Bottom of the lowest band, from local energies, in a hexagonal lattice with plane group p3m1

A particle in the infinite continuum has H = −∇² + V, where

V = 0.4 C₁ − 0.3 C₂
C₁ = cos x + cos y + cos(x − y)
C₂ = sin 2x − sin 2y − sin(2x − 2y)

The coordinates are the phases bᵢ·r of the cell's reciprocal basis, so ∇² = ∂x² + ∂x∂y + ∂y², with energies in units of ħ²b₁²/2m. Reciprocal vectors G = (h, j) have integer entries, and |G|² = h² + hj + j². Bound the least energy E₀, which is measured from V's mean.

Bounds are rounded outwards (lower ones down, upper ones up). Percentages come from the printed numbers.

Term by term V ≥ −(0.4×3 + 0.3×3) = −2.1, and subdividing the cell proves V ≥ v = −1.38. To improve on E₀ ≥ −1.38, write H = (∇ + ∇S)†·(∇ + ∇S) + ε, with S real and periodic. Here ε = V + ∇²S − |∇S|² is the local energy of exp(−S). The first term is nonnegative and annihilates exp(−S), so min ε ≤ E₀ ≤ max ε (Barta).

Build S from C₁ and C₂. Each symmetrized wave C below has −∇²C = tC, so its coefficient in ∇Cᵢ·∇Cⱼ is that in CᵢCⱼ times (tᵢ + tⱼ − t)/2.

wave | t | size at most
C₁ | 1 | 3
C₂ | 4 | 3
C₃ = sin x − sin y − sin(x − y) | 1 | 3
C₄ = cos(2x − y) + cos(x − 2y) + cos(x + y) | 3 | 3
C₅ = cos 2x + cos 2y + cos(2x − 2y) | 4 | 3
C₆ = sin(3x − 2y) − sin(3x − y) + sin(2x − 3y) − sin(2x + y) − sin(x − 3y) + sin(x + 2y) | 7 | 6
C₇ = sin 3x − sin 3y − sin(3x − 3y) | 9 | 3
C₈ = cos(4x − 2y) + cos(2x − 4y) + cos(2x + 2y) | 12 | 3
C₉ = cos 4x + cos 4y + cos(4x − 4y) | 16 | 3

C₁² = 3/2 + C₁ + C₄ + (1/2) C₅, so |∇C₁|² = 3/2 + (1/2) C₁ − (1/2) C₄ − (1/2) C₅
C₁C₂ = (1/2) C₃ − (1/2) C₆ + (1/2) C₇, so ∇C₁·∇C₂ = C₃ + (1/2) C₆ − C₇
C₂² = 3/2 − C₅ + C₈ − (1/2) C₉, so |∇C₂|² = 6 − 2 C₅ − 2 C₈ + 2 C₉

For S = s₁C₁ + s₂C₂, ε has mean −1.5 s₁² − 6 s₂², and its terms include C₁ times 0.4 − s₁ − 0.5 s₁² and C₂ times −0.3 − 4 s₂.

The coefficients 0.4 and −0.075 would make ∇²S cancel V. Tuned for a term-by-term estimate, S = 0.27 C₁ − 0.075 C₂ gives
ε = −0.1431 + 0.09355 C₁ + 0.0405 C₃ + 0.03645 C₄ + 0.0477 C₅ + 0.02025 C₆ − 0.0405 C₇ + 0.01125 C₈ − 0.01125 C₉.
The waves add up to at most 0.9651 in size, so E₀ ≥ −1.109.

Tuned for the true minimum, S = 0.28 C₁ − 0.058 C₂ gives
ε = −0.137784 + 0.0808 C₁ − 0.068 C₂ + 0.03248 C₃ + 0.0392 C₄ + 0.045928 C₅ + 0.01624 C₆ − 0.03248 C₇ + 0.006728 C₈ − 0.006728 C₉.
At (π, π/2), ε ≈ −0.382, and subdivision proves −0.392 ≤ ε ≤ 0.37 everywhere.

Since min ε is concave in S, it can be maximized numerically, and then proved by subdivision. The listed waves join S in order of their terms' sizes in the last ε above. The shortfall is measured from the upper end of −0.1978 ≤ E₀ ≤ −0.1977, which Ritz's method and a Schur complement give in 501 fully symmetric functions (the ground state is positive, so it has that symmetry).

waves in S | rounded coefficients of C₁, C₂ | E₀ ≥ | relative shortfall | time
C₁ and C₂ | 0.29, −0.058 | −0.390 | 97% | 20 ms
+ C₄, C₅ | 0.28, −0.057 | −0.322 | 63% | 38 ms
+ C₃, C₆, C₇ | 0.32, −0.068 | −0.231 | 17% | 77 ms
+ C₈, C₉ | 0.32, −0.067 | −0.227 | 15% | 91 ms
+ 9 more from the previous row's ε | 0.31, −0.068 | −0.215 | 8.8% | 0.2 s
+ 18 more from the previous row's ε | 0.31, −0.068 | −0.209 | 5.7% | 4.0 s

Add one wave to C₁ and C₂ and optimize again, for six of the seven others. C₃ with a rounded coefficient of 0.078 gives E₀ ≥ −0.308 (removing 43% of the shortfall), C₄ with −0.036 gives −0.364 (14%), C₅ with 0.017 gives −0.323 (35%), C₆ with 0.0029 gives −0.385 (2.6%), C₇ with −0.0054 gives −0.308 (43%) and C₈ with 0.0015 gives −0.379 (5.7%).

Second-order perturbation theory gives −0.4²×(3/2)/1 − 0.3²×(3/2)/4 ≈ −0.2738, which is provably too low, by about 38% of |E₀|.